Weighted cluster bounds for the pair-hopping model on the martini lattice at n = 1

Spin-½ electrons move on an infinite two-dimensional lattice with sites A, B, C and D in each cell. Each cell's bonds, with the far end's cell offset in brackets, are of two types:
  α (spokes): A–B, C–A(1,0), D–A(0,1), with t = 1, W = 1
  β (triangles): B–C, B–D, C–D, with t = 0.5, W = 0.25
Each site has three bonds.

  H = Σ_bonds [−t T_ij − W P_ij] + Σ_sites U d_i,

with T_ij = Σ_σ (c†_iσ c_jσ + h.c.), n_i = n_i↑ + n_i↓, d_i = n_i↑ n_i↓ and P_ij = c†_i↑ c†_i↓ c_j↓ c_j↑ + h.c. Here U = 2. There is n = 1 electron per site, and e is the ground-state energy per site. How well do clusters of 2 to 8 sites bound e from below?

Bounds are rounded outwards (lower ones down, upper ones up), and levels are rounded down unless marked “about”. Unless stated otherwise, gaps and percentages come from the printed numbers.

Single bonds. Sharing each site's terms equally among its bonds writes H as a sum of two-site operators h.
  α, 3 per cell (1 = A, 2 = B): h = −T_12 − P_12 + (2/3)(d_1 + d_2). Its covalent and even ionic singlets form [[0, −2], [−2, −1/3]]. With N = 0 to 4 electrons the lowest levels are 0, −1, −1/6 − (1/6)√145 ≥ −2.1736, −1/3 and 4/3.
  β, 3 per cell (1 = B, 2 = C): h = −0.5 T_12 − 0.25 P_12 + (2/3)(d_1 + d_2). Its covalent and even ionic singlets form [[0, −1], [−1, 5/12]]. The levels are 0, −0.5, 5/24 − (1/24)√601 ≥ −0.8132, 1/6 and 4/3.
The minima add, so e ≥ [3 × (−2.1736) + 3 × (−0.8132)]/4 = −2.2401.

Upper bounds come from trial states. Uncorrelated sites, filled at random so as to minimize just the on-site terms, have energy 0. A Hartree–Fock state in a tripled cell (local spins up to 0.24, hardly any net spin) gives e ≤ −0.8029. Separate strips holding 8/9 of the bonds, in matrix-product states of bond dimension 50, give e ≤ −0.7741. A gap is the distance from a lower bound to −0.8029, relative to the energy 0.8029 gained over the uncorrelated sites.

Anderson's clusters. Averaging a ground state over the lattice's symmetries keeps its energy and gives equivalent terms equal means. The equivalent sites are B ~ C ~ D. So if a cluster operator h has the same total coefficient, for each type of term, as one cell of H − μ Σ n_i, then 4e − 4μ = ⟨h⟩, which is at least the lowest level λ of h over all sectors of particle number and Sᶻ. Each bound has its own best μ, and a cluster's means refer to a mixture of the lowest states of h with the right density. The table gives the lower bound on e when each total is shared equally, and when the shares are optimized. Sites are named by position, so B10 is site B of cell (1,0).
row | sites | shape | bonds | largest sector | equal weights | optimized | gap | seconds
(a) | A00 B00 C00 | path | 1α 1β | 9 | −1.6659 | −1.5159 | 89% | <0.1
(b) | A00 B00 C00 A10 | path | 2α 1β | 36 | −1.5145 | −1.5145 | 89% | <0.1
(c) | A00 B00 C00 D00 | triangle, one dangling site | 1α 3β | 36 | −1.7667 | −1.4463 | 80% | 0.1
(d) | B01 C01 D10 A11 B11 | tree | 3α 1β | 100 | −1.3236 | −1.1996 | 49% | 0.2
(e) | A00 B00 C00 D00 A01 | triangle, two dangling sites | 2α 3β | 100 | −1.5549 | −1.4454 | 80% | 0.2
(f) | C00 D00 A01 B01 A10 B10 | path | 4α 1β | 400 | −1.4101 | −1.2350 | 54% | 0.4
(g) | A00 B00 C00 D00 A01 A10 | triangle, three dangling sites | 3α 3β | 400 | −1.4448 | −1.4448 | 80% | 0.2
(h) | C01 D01 A02 B02 D10 A11 B11 | tree | 5α 1β | 1225 | −1.3539 | −1.1101 | 38% | 2
(i) | A00 B00 C00 D00 A01 B01 A10 | triangle, four dangling sites | 4α 3β | 1225 | −1.2267 | −1.0957 | 36% | 2
(j) | C01 C02 D10 A11 B11 D11 A12 B12 | tree | 6α 1β | 4900 | −1.3212 | −1.1071 | 38% | 4
(k) | A01 B01 C01 D01 A02 D10 A11 B11 | triangle, five dangling sites | 5α 3β | 4900 | −1.0890 | −0.9193 | 14% | 8
With equal weights (c), (e), (f), (g), (h) and (j) each lose to some smaller cluster. At equal size, optimized (d) beats (e) and (f) beats (g) despite having fewer bonds.

Number the sites as listed, from 1. Row (a) has bonds α 12, β 23. Its optimized weights, at μ = 1, round to
  h = −3 T_12 − 1.5 T_23 − 3 P_12 − 0.75 P_23 + 2 d_1 + 6.01 d_2 − 0.01 d_3 − n_1 − 3 n_2.
With 0, 1, 2, … electrons the lowest levels are about 0.00, −5.44, −10.060, −10.063, −10.068, −5.45, 0.00. The proved minimum gives e ≥ [−10.0685 + 1 × 4]/4 ≥ −1.5172. A separate certificate, not shown, has less rounded coefficients, and its own minimum over all particle numbers gives −1.5159.

Row (c) has bonds α 12, β 23 24 34. Its optimized weights, at μ = 0.97, round to
  h = −3 T_12 − 1.5(T_23 + T_24)/2 − 3 P_12 − 0.76(P_23 + P_24)/2 + 0.01 P_34 + 2 d_1 + 5.99 d_2 + 0.01(d_3 + d_4)/2 − 0.97 n_1 − 2.9 n_2 − 0.01(n_3 + n_4)/2.
The levels are about 0.00, −5.23, −9.661, −9.663, −9.670, −9.668, −9.667, −5.13, 0.24. The proved minimum gives e ≥ [−9.6697 + 0.97 × 4]/4 ≥ −1.4475. A separate certificate with less rounded coefficients gives −1.4463.

Row (d) has bonds α 24 34 45, β 12. Its optimized weights, at μ = 1, round to
  h = −1.71 T_24 − 1.29(T_34 + T_45)/2 − 1.5 T_12 − 1.75 P_24 − 1.25(P_34 + P_45)/2 − 0.75 P_12 + 2 d_4 + 1.11 d_1 + 4.72 d_2 + 0.17(d_3 + d_5)/2 − n_4 − 0.55 n_1 − 2.36 n_2 − 0.09(n_3 + n_5)/2.
The levels are about 0.00, −4.04, −7.28, −8.09, −8.796, −8.798, −8.801, −8.10, −7.29, −4.04, 0.00. The proved minimum gives e ≥ [−8.8010 + 1 × 4]/4 ≥ −1.2003. A separate certificate with less rounded coefficients gives −1.1996.

Row (k) has bonds α 12 37 45 67 78, β 23 24 34. In its certificate, at μ = 1.28, h is the sum over rows of the coefficient times the average of the operators.
operators | equal share | mean at equal shares (uncertified) | optimized coefficient, rounded
T_ij on α bonds, total −3:
  T_12, T_45 | 2/5 | 1.77 | −0.09
  T_37 | 1/5 | 0.99 | −1.18
  T_67, T_78 | 2/5 | 1.17 | −1.73
T_ij on β bonds, total −1.5:
  T_23, T_34 | 2/3 | 0.69 | −1.05
  T_24 | 1/3 | 0.51 | −0.45
d_i on A, total 2:
  d_1, d_5 | 2/3 | 0.22 | 0.09
  d_7 | 1/3 | 0.23 | 1.91
d_i on B, C and D, total 6:
  d_2, d_4 | 2/5 | 0.23 | 2.6
  d_3 | 1/5 | 0.15 | 3.14
  d_6, d_8 | 2/5 | 0.12 | 0.26
P_ij on α bonds, total −3:
  P_12, P_45 | 2/5 | 0.35 | −0.74
  P_37 | 1/5 | 0.13 | −1.28
  P_67, P_78 | 2/5 | 0.17 | −0.98
P_ij on β bonds, total −0.75:
  P_23, P_34 | 2/3 | 0.06 | −0.75
  P_24 | 1/3 | 0.04 | 0
n_i on A, total −1.28:
  n_1, n_5 | 2/3 | 1.01 | 0.02
  n_7 | 1/3 | 0.98 | −1.3
n_i on B, C and D, total −3.84:
  n_2, n_4 | 2/5 | 1.00 | −1.75
  n_3 | 1/5 | 0.98 | −1.91
  n_6, n_8 | 2/5 | 1.01 | −0.18
The levels are about 0.00, −3.19, −6.03, −7.42, −8.62, −8.71, −8.771, −8.790, −8.801, −8.800, −8.789, −8.66, −8.37, −7.82, −6.96, −4.76, −2.24. The proved minimum gives e ≥ [−8.8007 + 1.28 × 4]/4 ≥ −0.9202. A separate certificate with less rounded coefficients gives −0.9193. Equal weights let ⟨T_12⟩ exceed ⟨T_37⟩ by 0.78, and the optimum brings both to about 1.13.

Reweighting (k) gains 0.1697, or 59% of its gap at equal weights. By the unrounded bounds of separate runs, reweighting only T_ij gives 65% of that gain, only P_ij gives 27%, only d_i gives 8% and only n_i gives under 1%. Reweighting all but T_ij gives 66%, all but P_ij gives 98%, all but d_i gives 68% and all but n_i gives 68%.

The gap 0.1164 of (k) splits among the terms of H by the difference of their uncertified means:
term | coefficient per site | mean in the bound | in the best trial state | part of the gap
T_ij on α bonds | −0.75 | 1.1283 | 1.1114 | 0.0127
T_ij on β bonds | −0.375 | 0.8453 | 0.6794 | 0.0622
d_i on A | 0.5 | 0.2631 | 0.2579 | −0.0026
d_i on B, C and D | 1.5 | 0.1624 | 0.1892 | 0.0402
P_ij on α bonds | −0.75 | 0.1563 | 0.1544 | 0.0014
P_ij on β bonds | −0.1875 | 0.0749 | 0.0623 | 0.0024
These approximate parts add up to 0.1163.

Result: −0.9193 ≤ e ≤ −0.8029, a gap of 14%. The lower bound comes from the separate certificate for row (k).